A Delsarte–Yudin test of the axes through an eigenspace embedding of the point graph of a generalized hexagon of order (2, 2) as a ground state of 1/r on ℝP²⁶

N = 63 undirected axes in ℝ²⁷ act as classical particles. Two at an angle θ have the distance r = sin θ. The energy E sums 1/r over all 1953 pairs, and E₀ is its minimum. The candidate is the axes through the vertices of the point graph of a generalized hexagon of order (2, 2), which is distance-regular with intersection array {6, 4, 4; 1, 1, 3}, projected on the eigenspace −1 of its adjacency matrix and normalized.

Bounds are rounded outwards (lower ones down, upper ones up). Unlike other decimals, differences from a bound (also as percentages) use its printed value.

A vertex has 6, 24, 32 others at graph distances 1, 2, 3. The eigenvalue equation for the inner products t_i at distance i reads 6t₁ = −1, 1 + t₁ + 4t₂ = −t₁, t₁ + t₂ + 4t₃ = −t₂, so they are −1/6, −1/6, 1/8. Their squares sum to 7/3 over all vertices, which confirms the dimension 63/(7/3) = 27. For axes these inner products are squared.

With t = cos²θ, a pair has f(t) = 1/(1 − t)^(1/2). The zonal polynomials of ℝP²⁶ are P₁ = (27t − 1)/26, P₂ = (899t² − 174t + 3)/728, P₃ = (2387t³ − 1023t² + 93t − 1)/1456, … Decimals are calculated from unrounded values, and then rounded.
t | partners n | f | P₁ | P₂ | P₃
1/64 | 32 | 1.00790526 | −37/1664 | 293/425984 | 7957/54525952
1/36 | 30 | 1.01418511 | −1/104 | −211/134784 | 5633/9704448
So E/N = ½ Σ n f = 31.3392608. The candidate's structure factors S_k = 1 + Σ n P_k are S₁ = 0, S₂ = 350455/359424, S₃ = 1.0221, so it's a 1-design. Any configuration's S_k are sums of squares, and for h = Σ c_k P_k,
2E/N = 63c₀ − h(1) + Σ n (f − h) + Σ_(k≥1) c_k S_k.
A bound needs h ≤ f and c₁, c₂, … ≥ 0.

Interpolating f at its own 1/64, 1/64, 1/36, 1/36 gives Newton coefficients 1.00790526, 0.511951879, 0.39411536, 0.33746317, and h = 1.02016112 + 0.565529357 P₁ + 0.420136761 P₂ + 0.205842637 P₃. It proves E₀/N ≥ 31.0292, and misses the candidate by (c₂S₂ + c₃S₃)/2 ≈ 0.310.

With S₁ = 0 the 62 partners have the mean t = 2/93, so Jensen's inequality suggests a tangent there. At t = 2/93, f = 1.01092929 and f′ = 0.516573756, so the tangent is h = 1.01895253 + 0.497441395 P₁. The slack f − h = (t − 2/93)² f⁽²⁾(ξ)/2 is nonnegative, like every derivative of f. Hence E₀/N ≥ (63c₀ − h(1))/2 ≈ (63 × 1.01895253 − 1.51639393)/2, and
31.338807 ≤ E₀/N ≤ 31.339261.

These bounds differ by 0.000454, which is 0.16% of the 0.287 saved over random positions. Of the slack, 48.1% comes from t = 1/64 and 51.9% from t = 1/36. The best of 21 numerical descents stops 0.00020 per particle above the candidate, so its optimality is left open here.